A Peierls distortion of the attractive Hubbard model on the chain at n = 1

Spin-½ electrons move on an infinite one-dimensional lattice with sites A and B in each cell. Each cell's bonds, with the far end's cell offset in brackets, are A–B, B–A(1). Each site has two bonds.

  H = −Σ_bonds t T_ij + Σ_sites (U/2) q_i²,

with T_ij = Σ_σ (c†_iσ c_jσ + h.c.) and q_i = n_i − 1. Here t = 1 and U = −6. There is n = 1 electron per site, and e is the ground-state energy per site. A static distortion multiplies t by 1 + u on A–B, and by 1 − u on B–A(1), at an elastic cost Ku² per site, with |u| ≤ 1. For which K does the minimum of Φ = e(u) + Ku² provably lie at u ≠ 0, and where?

Bounds on e, Φ and |u| are rounded outwards (lower ones down, upper ones up), and the limits on K down; a tiny safety margin can shift even round values. Gaps come from the printed numbers.

Lower bounds come from Anderson's argument. In a symmetry-averaged state equivalent terms have equal means, so one cell of H has the same mean as any cluster operator h with the same total coefficient for each type of term. That mean is at least the lowest level of h over all particle numbers. All sites are equivalent. At u ≠ 0 only the symmetries that keep the distortion count, so some types split. The coefficients are optimized on the sites A0 B0 A1 B1, and then on A0 B0 A1 B1 A2 B2 A3 B3, there with T_ij and S_i·S_j allowed on further pairs (S_i the spin at i), in 7 s a point. Sites are named by position, so B1 is site B of cell 1. Upper bounds are from matrix-product states of bond dimension up to 56. The gap between the two is given relative to the energy 0.4200 that the undistorted trial state gains over uncorrelated sites, filled at random so as to minimize just the on-site terms. At u = 0 these have energy −3.0000.

At u = 0, with sites numbered from 1 as listed, the coefficients on four sites round to
  h = −(T_12 + T_34)/2 − T_23 − 0.38(q_1² + q_4²)/2 − 5.62(q_2² + q_3²)/2.
With 0, 1, 2, … electrons the lowest levels are about −6.00, −5.95, −6.84, −6.75, −6.983, −6.75, −6.84, −5.95, −6.00. The proved minimum gives e ≥ −6.9832/2 = −3.4916.

At u = 0.5, the coefficients on four sites round to
  h = −1.5(T_12 + T_34)/2 − 0.5 T_23 − 0.84(q_1² + q_4²)/2 − 5.16(q_2² + q_3²)/2.
The levels are about −6.00, −5.87, −6.74, −6.62, −7.314, −6.62, −6.74, −5.87, −6.00. The proved minimum gives e ≥ −7.3137/2 ≥ −3.6569.

The table's other lower bounds, including all those on 8 sites, come from separate certificates that are not shown. Unless stated otherwise, what follows uses the better lower bound in each row.
u | lower bound, 4 sites | lower bound, 8 sites | upper bound | gap
0 | −3.4916 | −3.4297 | −3.4200 | 2.3%
0.1 | −3.4999 | −3.4459 | – | –
0.2 | −3.5234 | −3.4826 | −3.4814 | 0.29%
0.3 | −3.5592 | −3.5296 | −3.5289 | 0.17%
0.4 | −3.6043 | −3.5833 | −3.5830 | 0.071%
0.5 | −3.6569 | −3.6426 | −3.6423 | 0.071%
0.6 | −3.7156 | −3.7065 | −3.7063 | 0.048%
0.8 | −3.8486 | −3.8463 | −3.8462 | 0.024%
1 | −4.0001 | −4.0001 | – | –

The lattice distorts if some trial state has Φ below the lower bound at u = 0:
  u = 0.2: (−3.4297 + 3.4814)/0.2² proves it for K < 1.292
  u = 0.3: (−3.4297 + 3.5289)/0.3² proves it for K < 1.102
  u = 0.4: (−3.4297 + 3.5830)/0.4² proves it for K < 0.958
  u = 0.5: (−3.4297 + 3.6423)/0.5² proves it for K < 0.850
  u = 0.6: (−3.4297 + 3.7063)/0.6² proves it for K < 0.768
  u = 0.8: (−3.4297 + 3.8462)/0.8² proves it for K < 0.650
So u ≠ 0 for every K < 1.292. The bound from four sites would reach K < 0.602. If the trial energy at u = 0 were exact, the limit would be 1.535.

A symmetry reverses u, and e is concave in u since H is linear in it. So between grid points e lies above the chords of the lower bounds. At K = 1 the best trial state has Φ ≤ −3.4814 + 1 × 0.2² ≤ −3.4414.
range of u | slope of the chord | Φ is at least | verdict
0 to 0.1 | −0.162 | −3.4363 | excluded
0.1 to 0.2 | −0.367 | −3.4429 | possible
0.2 to 0.3 | −0.47 | −3.4439 | possible
0.3 to 0.4 | −0.537 | −3.4396 | excluded
0.4 to 0.5 | −0.593 | −3.4233 | excluded
0.5 to 0.6 | −0.639 | −3.3926 | excluded
0.6 to 0.8 | −0.699 | −3.3465 | excluded
0.8 to 1 | −0.769 | −3.2063 | excluded
Solving for the crossings, and rounding outwards, leaves 0.14 ≤ |u| ≤ 0.29.

At K = 0.71, u = 0.4 gives Φ ≤ −3.4694, which leaves 0.34 ≤ |u| ≤ 0.45. At K = 2, u = 0 gives Φ ≤ −3.4200, which leaves |u| ≤ 0.15. At K = 6, u = 0 gives Φ ≤ −3.4200, which leaves |u| ≤ 0.06.